A two-dimensional acceptor with heavy–light hole mixing

In effective atomic units H = ½p² + 0.2[(p_x² − p_y²)σ_x + 2p_xp_yσ_y] − 0.1σ_z − 1/r, with Pauli matrices σ for the two hole subbands. Enclose E, the lowest level with F_z = L_z + σ_z = 3, in the 2D continuum.

Bounds are rounded outwards (lower ones down, upper ones up), and each ε up to which W ≥ 0 is proved is rounded down. Gaps and percentages come from the printed numbers.

The bands' inverse masses are 0.6 and 1.4. At p = 0 the states σ_z = 1, −1 have energies −0.1 and 0.1, so the lowest edge is E₀ = −0.1. The kinetic energy is ½p·Gp for a 4×4 matrix G, whose symmetric choice has eigenvalues 0.2, 1 (×2) and 1.8. The momenta commute, so 0.4iε_abσ_z can be added to G_ab for free, which makes them 0.6 (×3) and 2.2.

The kinetic energy is at least 0.3p², and the sector's lowest Coulomb level has n = 5/2, so E ≥ −1/(2·0.6·2.5²) − 0.1 ≥ −0.23334. From above, the trial function r² e^(−λr) with n, m, spin = 5/2, 2, ↑ has ⟨H⟩ = 0.5λ² − 0.4λ − 0.1, and λ = 0.4 gives E ≤ −0.18.

To prove E ≥ ε, show that H − ε has no negative eigenvalue. For a share t of the kinetic energy, write H − ε = [t(p² + λ²)/2 − 1/r] + W. The bracket is diagonal in the Sturmians, which are Coulomb functions with the common exponent λ and ⟨1/r⟩ = 1. Its entries are tλn − 1, with n = radial nodes + |m| + ½, so only the first few are negative. W is a sum of squares ‖Xψ‖². Projecting each Xψ on a few Sturmians can only lower it, and leaves a finite matrix (Bazley–Fox).

Take t = 0.59, λ = 0.59 and ε = −0.20269, so that W = ½p·(G − 0.59)p + diag(0.0000005, 0.2000005). Drop the last term, which is positive. Let c₁ to c₈ be ψ's coefficients on (n, m, spin) = (5/2, 2, ↑), (7/2, 2, ↑), (9/2, 2, ↑), (9/2, 4, ↓), (11/2, 2, ↑), (11/2, 4, ↓), (13/2, 2, ↑), (13/2, 4, ↓). The bracket is nonnegative on all others, and on these it gives
  −0.12975c₁² + 0.21835c₂² + 0.56645c₃² + 0.56645c₄² + 0.91455c₅² + 0.91455c₆² + 1.26265c₇² + 1.26265c₈².
Projected on n ≤ 11/2, the term in p·(G − t)p adds
  0.2988(c₁ + 0.4153c₂ − 0.08296c₃ − 1.301c₄ − 0.1549c₅ − 0.5299c₆ − 0.07965c₇ − 0.2154c₈)²
  + 0.3369(c₂ + 0.4220c₃ + 0.07780c₄ − 0.3729c₅ − 1.276c₆ − 0.1918c₇ − 0.5188c₈)²
  + 0.3094(c₃ + (20√7/287)c₄ + 0.01190c₅ + 0.003352c₆ − 0.4545c₇ − (16√35/77)c₈)²
  + 0.02562(c₄ + 0.2548c₆ − 0.03511c₈)²
  + 0.008796(c₅ + (20√3/123)c₆ + (√2/2)c₇ + 0.6298c₈)²
  + 0.02228(c₆ + (√5/5)c₈)²
  + 0.002950(c₇)²
  + 0.01741(c₈)².
The sum has the diagonal 0.169, 0.607, 0.938, 1.11, 0.977, 1.57, 1.35, 1.86. Eliminating c₈ down to c₁ gives the pivots 1.86, 1.32, 1.53, 0.954, 1.09, 0.802, 0.425, 0.021. With no negative pivots, E ≥ −0.20269.

Now every square is projected on n ≤ N + 1. The upper bound is Rayleigh–Ritz's on n ≤ N, with its own λ, and both are checked in interval arithmetic.
N | functions | λ | t | lower | upper | gap/binding | seconds, given λ
5/2 | 1 | 0.6 | 0.55 | −0.202 | −0.1800 | 0.25 | 0.04
7/2 | 2 | 0.55 | 0.58 | −0.1888 | −0.1800 | 0.10 | 0.06
9/2 | 4 | 0.65 | 0.41 | −0.18722 | −0.18632 | 0.010 | 0.04
13/2 | 8 | 0.65 | 0.41 | −0.186877 | −0.186802 | 8.6e-4 | 0.06
17/2 | 12 | 0.8 | 0.27 | −0.1868353 | −0.1868250 | 1.2e-4 | 0.06
23/2 | 18 | 0.8 | 0.27 | −0.1868309 | −0.18682952 | 1.6e-5 | 0.05
31/2 | 26 | 1 | 0.17 | −0.186829835 | −0.186829739 | 1.1e-6 | 0.06
43/2 | 38 | 1.2 | 0.12 | −0.1868297662 | −0.1868297606 | 6.4e-8 | 0.06
The binding energy obeys 0.0868297606 ≤ E₀ − E ≤ 0.0868297662, and relative gaps use its lower end. The earlier lower bounds fall short of the best upper one by 54% (heaviest mass) and 18% (the worked projection).

At N = 23/2 and λ = 0.8, a small t leaves more Sturmians with tλn < 1, and a large t makes W ≥ 0 fail sooner:
t | 1/(tλ) | W ≥ 0 is proved up to ε = | lower
0.03 | 41.7 | −0.10960 | none found
0.07 | 17.9 | −0.12240 | none found
0.1 | 12.5 | −0.13200 | −0.1868317
0.27 | 4.63 | −0.18640 | −0.1868309
0.43 | 2.91 | −0.23760 | −0.2377

The best Ritz function's moments (uncertified), with the first trial's in brackets, are ⟨1/r⟩ ≈ 0.183 (0.160), ⟨r⟩ ≈ 6.65 (7.50), ⟨p²⟩ ≈ 0.217 (0.160) and ⟨σ_z⟩ ≈ 0.955 (1.00). The weights of abs(m) = 2 and 4 are 0.9773 and 0.0227.

Other levels, bounded the same way:
sector | level | lower | upper | level − E ≥ | ≤
F_z = 1 | 1 | −2.39490 | −2.39463 | −2.20808 | −2.20780
F_z = 0 | 1 | −0.400501 | −0.400497 | −0.213672 | −0.213667
F_z = 2 | 1 | −0.351798 | −0.351796 | −0.164969 | −0.164966

Varying the coefficient of −σ_z:
coefficient of −σ_z | E₀ | binding at least | at most
0 | 0 | 0.098813 | 0.098815
0.05 | −0.05 | 0.090170 | 0.090173
0.1 | −0.1 | 0.086829 | 0.086830
0.2 | −0.2 | 0.084088 | 0.084090
0.4 | −0.4 | 0.082262 | 0.082264